Four electrons in a harmonic trap with a barrier, in one dimension

Four electrons (ħ = m = 1) move in the continuum on the whole line, in the potential v(x) = 0.25x² + 5 exp(−(x − 0.5)²/0.25). They have the softened Coulomb repulsion w(r) = 1/√(r² + 0.0625). E is the lowest singlet, and E′ the lowest triplet.

Bounds, including those on v, orbital energies and Onsager's cost, are rounded outwards (lower ones down, upper ones up). Gaps come from the printed numbers.

Cutting the line at ±7 with Neumann conditions can only lower E, and v ≥ 12.250 outside. With one, two, three or four electrons out there, their repulsion dropped and the rest bounded as below, the energy is at least 5.677 + 12.250 = 17.927, 2.892 + 2 × 12.250 = 27.392, 0.897 + 3 × 12.250 = 37.647 or 4 × 12.250 = 49.000. So a lower bound for |x| < 7 holds on the whole line, up to 17.927.

Inside the cuts, orbitals 1 to 6 have energies of at least 0.897, 1.641, 2.178, 3.171, 3.478, 4.518. Dropping w gives E ≥ 2 × 0.897 + 2 × 1.641 = 5.076.

Onsager: w is positive definite, so the four electrons with countercharges 0.7, 0.8, 0.6 and 0.6 at −2, −0.75, 1.5 and 2.5 have energy ≥ 0, self-terms included. In place of their repulsion, v gains 0.7w(|x + 2|) + 0.8w(|x + 0.75|) + 0.6w(|x − 1.5|) + 0.6w(|x − 2.5|), at a cost of ½(4 + 0.7² + 0.8² + 0.6² + 0.6²)w(0) + 0.36w(1) + 0.56w(1.25) + 0.48w(2.25) + 0.48w(3.25) + 0.42w(3.5) + 0.42w(4.5) ≤ 13.061. The new levels inside the cuts give E ≥ 2 × 3.872 + 2 × 4.358 − 13.061 = 3.399, worse than dropping w.

A preliminary trial state gives E ≤ 9.76. Bazley's inequality w ≥ P[P(w + c)⁻¹P]⁻¹P − c holds for any projection P and shift c > 0. If P keeps the orbital products with energy under the cutoff 9.76 + 6c, all others stay at or above 9.76, and a finite matrix gives the bound. Projected singly, the pairs in the orbitals (1,1,2,2), even or odd under exchange, would trade means for harmonic means:
pair | number | ⟨w⟩ | 1/⟨1/(w + 0.3)⟩ − 0.3
(1,1) even | 1 | 1.880 | 1.400
(1,2) odd | 3 | 0.378 − 0.011 ≈ 0.367 | 0.347
(1,2) even | 1 | 0.378 + 0.011 ≈ 0.389 | 0.353
(2,2) even | 1 | 1.953 | 1.444
First order is about 5.076 + 1.880 + 3 × 0.367 + 0.389 + 1.953 ≈ 10.399. The cutoff 11.56 keeps 113 singlets and gives 9.550. The best trial state's main configurations in the first eight orbitals have these uncertified weights.
orbitals | energy | in that matrix's lowest state | in the best trial state
(1,1,2,2) | 2 × 0.897 + 2 × 1.641 = 5.076 | 0.7355 | 0.6745
(1,2,2,3) | 0.897 + 2 × 1.641 + 2.178 = 6.357 | 0.0962 | 0.1026
(1,1,2,4) | 2 × 0.897 + 1.641 + 3.171 = 6.606 | 0.0589 | 0.0659
(2,2,3,3) | 2 × 1.641 + 2 × 2.178 = 7.638 | 0.0236 | 0.0302
(1,2,2,5) | 0.897 + 2 × 1.641 + 3.478 = 7.657 | 0.0232 | 0.0298
(1,1,2,6) | 2 × 0.897 + 1.641 + 4.518 = 7.953 | 0.0127 | 0.0178
(1,1,4,4) | 2 × 0.897 + 2 × 3.171 = 8.136 | 0.0116 | 0.0152
all others | – | 0.0383 | 0.0640

Rayleigh–Ritz with walls at ±7 gives upper bounds, and gaps are relative to w's effect, 4.62.
c | cutoff | Neumann states | lower | upper | gap | time
0.3 | 11.56 | 113 | 9.55 | 9.73 | 3.9% | 60 ms
0.7 | 13.96 | 290 | 9.613 | 9.712 | 2.1% | 0.10 s
1.5 | 18.76 | 1174 | 9.659 | 9.700 | 0.89% | 0.77 s
So 9.659 ≤ E ≤ 9.700. The trial state has ⟨Σw⟩ ≈ 3.89 and largest natural occupations 1.906, 1.864, 0.126, 0.086.

The same method encloses the other states.
state | bound without w (inside the cuts) | main orbitals and weight | lower | upper | minus E
lowest triplet | 5.613 | (1,1,2,3), 52% | 10.031 | 10.095 | [0.331, 0.436]
lowest quintet | 7.887 | (1,2,3,4), 86% | 10.7574 | 10.7638 | [1.0574, 1.1048]
The ratio of the quintet's excitation energy to the triplet's lies in [2.42, 3.34].

Other repulsions give:
w | E | E′ − E
0.1/√(r² + 0.0625) | [5.6021, 5.6056] | [0.5079, 0.5142]
0.25/√(r² + 0.0625) | [6.355, 6.371] | [0.462, 0.490]
0.5/√(r² + 0.0625) | [7.541, 7.574] | [0.381, 0.466]
1.5/√(r² + 0.0625) | [11.423, 11.483] | [0.185, 0.296]